Bottom of the lowest band, from local energies, in a tetragonal lattice with space group P4/nnc

A particle in the infinite continuum has H = −∇² + V, where

V = −2.5 C₁ − 2 C₂
C₁ = sin x sin z + sin y sin z
C₂ = sin 2x cos y sin 2z − cos x sin 2y sin 2z

The coordinates are the phases bᵢ·r of the cell's reciprocal basis, so ∇² = ∂x² + ∂y² + 0.25∂z², with energies in units of ħ²b₁²/2m. Reciprocal vectors G = (h, j, l) have integer entries, and |G|² = h² + j² + 0.25l². Bound the least energy E₀, which is measured from V's mean.

Bounds are rounded outwards (lower ones down, upper ones up). Percentages come from the printed numbers.

Term by term V ≥ −(2.5×2 + 2×2) = −9, and subdividing the cell proves V ≥ v = −5.01. To improve on E₀ ≥ −5.01, write H = (∇ + ∇S)†·(∇ + ∇S) + ε, with S real and periodic. Here ε = V + ∇²S − |∇S|² is the local energy of exp(−S). The first term is nonnegative and annihilates exp(−S), so min ε ≤ E₀ ≤ max ε (Barta).

Build S from C₁ and C₂. Each symmetrized wave C below has −∇²C = tC, so its coefficient in ∇Cᵢ·∇Cⱼ is that in CᵢCⱼ times (tᵢ + tⱼ − t)/2.

wave | t | size at most
C₁ | 1.25 | 2
C₂ | 6 | 2
C₃ = cos 2z | 1 | 1
C₄ = sin x sin y | 2 | 1
C₅ = sin x sin y cos 2z | 3 | 1
C₆ = cos 2x + cos 2y | 4 | 2
C₇ = cos 4z | 4 | 1
C₈ = cos 2x cos 2z + cos 2y cos 2z | 5 | 2
C₉ = sin x sin y cos 4z | 6 | 1
C₁₀ = cos 2x cos 4z + cos 2y cos 4z | 8 | 2
C₁₁ = sin 3x sin y + sin x sin 3y | 10 | 2
C₁₂ = cos 3x cos y cos z − cos x cos 3y cos z | 10.25 | 2
C₁₃ = cos 3x cos y cos 3z − cos x cos 3y cos 3z | 12.25 | 2
C₁₄ = sin 3x sin y cos 4z + sin x sin 3y cos 4z | 14 | 2
C₁₅ = cos 4x + cos 4y | 16 | 2
C₁₆ = sin 3x sin 3y | 18 | 1
C₁₇ = cos 4x cos 2y + cos 2x cos 4y | 20 | 2
C₁₈ = cos 4x cos 4z + cos 4y cos 4z | 20 | 2
C₁₉ = sin 3x sin 3y cos 4z | 22 | 1
C₂₀ = cos 4x cos 2y cos 4z + cos 2x cos 4y cos 4z | 24 | 2

C₁² = 1/2 − (1/2) C₃ + C₄ − C₅ − (1/4) C₆ + (1/4) C₈, so |∇C₁|² = 5/8 − (3/8) C₃ + (1/4) C₄ + (1/4) C₅ + (3/16) C₆ − (5/16) C₈
C₁C₂ = −(1/4) C₁₂ + (1/4) C₁₃, so ∇C₁·∇C₂ = (3/8) C₁₂ − (5/8) C₁₃
C₂² = 1/4 − (1/4) C₄ + (1/8) C₆ − (1/4) C₇ + (1/4) C₉ − (1/8) C₁₀ − (1/4) C₁₁ + (1/4) C₁₄ − (1/8) C₁₅ − (1/4) C₁₆ − (1/8) C₁₇ + (1/8) C₁₈ + (1/4) C₁₉ + (1/8) C₂₀, so |∇C₂|² = 3/2 − (5/4) C₄ + (1/2) C₆ − C₇ + (3/4) C₉ − (1/4) C₁₀ − (1/4) C₁₁ − (1/4) C₁₄ + (1/4) C₁₅ + (3/4) C₁₆ + (1/2) C₁₇ − (1/2) C₁₈ − (5/4) C₁₉ − (3/4) C₂₀

For S = s₁C₁ + s₂C₂, ε has mean −0.625 s₁² − 1.5 s₂², and its terms include C₁ times −2.5 − 1.25 s₁ and C₂ times −2 − 6 s₂.

The coefficients −2 and −1/3 would make ∇²S cancel V. Tuned for a term-by-term estimate, S = −0.3 C₁ − 0.33 C₂ gives
ε = −0.2196 − 2.125 C₁ − 0.02 C₂ + 0.03375 C₃ + 0.113625 C₄ − 0.0225 C₅ − 0.071325 C₆ + 0.1089 C₇ + 0.028125 C₈ − 0.081675 C₉ + 0.027225 C₁₀ + 0.027225 C₁₁ − 0.07425 C₁₂ + 0.12375 C₁₃ + 0.027225 C₁₄ − 0.027225 C₁₅ − 0.081675 C₁₆ − 0.05445 C₁₇ + 0.05445 C₁₈ + 0.136125 C₁₉ + 0.081675 C₂₀.
The waves add up to at most 6.063 in size, so E₀ ≥ −6.29, which is no better than v.

Tuned for the true minimum, S = −0.95 C₁ − 0.2 C₂ gives
ε = −0.6240625 − 1.3125 C₁ − 0.8 C₂ + 0.3384375 C₃ − 0.175625 C₄ − 0.225625 C₅ − 0.18921875 C₆ + 0.04 C₇ + 0.28203125 C₈ − 0.03 C₉ + 0.01 C₁₀ + 0.01 C₁₁ − 0.1425 C₁₂ + 0.2375 C₁₃ + 0.01 C₁₄ − 0.01 C₁₅ − 0.03 C₁₆ − 0.02 C₁₇ + 0.02 C₁₈ + 0.05 C₁₉ + 0.03 C₂₀.
Subdivision proves −2.76 ≤ ε ≤ 2.7 everywhere.

Since min ε is concave in S, it can be maximized numerically, and then proved by subdivision. The listed waves join S in order of their terms' sizes in the last ε above. The shortfall is measured from the upper end of −2.2486 ≤ E₀ ≤ −2.2485, which Ritz's method and a Schur complement give in 469 fully symmetric functions (the ground state is positive, so it has that symmetry).

waves in S | rounded coefficients of C₁, C₂ | E₀ ≥ | relative shortfall | time
C₁ and C₂ | −0.95, −0.20 | −2.760 | 23% | 0.3 s
+ C₈, C₁₃ | −1.2, −0.23 | −2.528 | 12% | 0.4 s
+ C₃, C₆, C₁₂ | −1.2, −0.22 | −2.388 | 6.2% | 0.5 s
+ C₄, C₅, C₇, C₁₉, C₂₀ | −1.2, −0.21 | −2.340 | 4.1% | 0.6 s
+ C₉, C₁₀, C₁₁, C₁₄, C₁₅, C₁₆, C₁₇, C₁₈ | −1.3, −0.23 | −2.316 | 3.0% | 0.8 s

Add one wave to C₁ and C₂ and optimize again, for six of the 18 others. C₃ with a rounded coefficient of 0.19 gives E₀ ≥ −2.583 (removing 35% of the shortfall), C₅ with 0.20 gives −2.709 (10%), C₆ with −0.046 gives −2.551 (41%) and C₈ with 0.049 gives −2.565 (38%). C₁₂ and C₁₃ each remove little or nothing.

Second-order perturbation theory gives −2.5²×(1/2)/1.25 − 2²×(1/4)/6 ≈ −2.667, which is provably too low, by about 19% of |E₀|.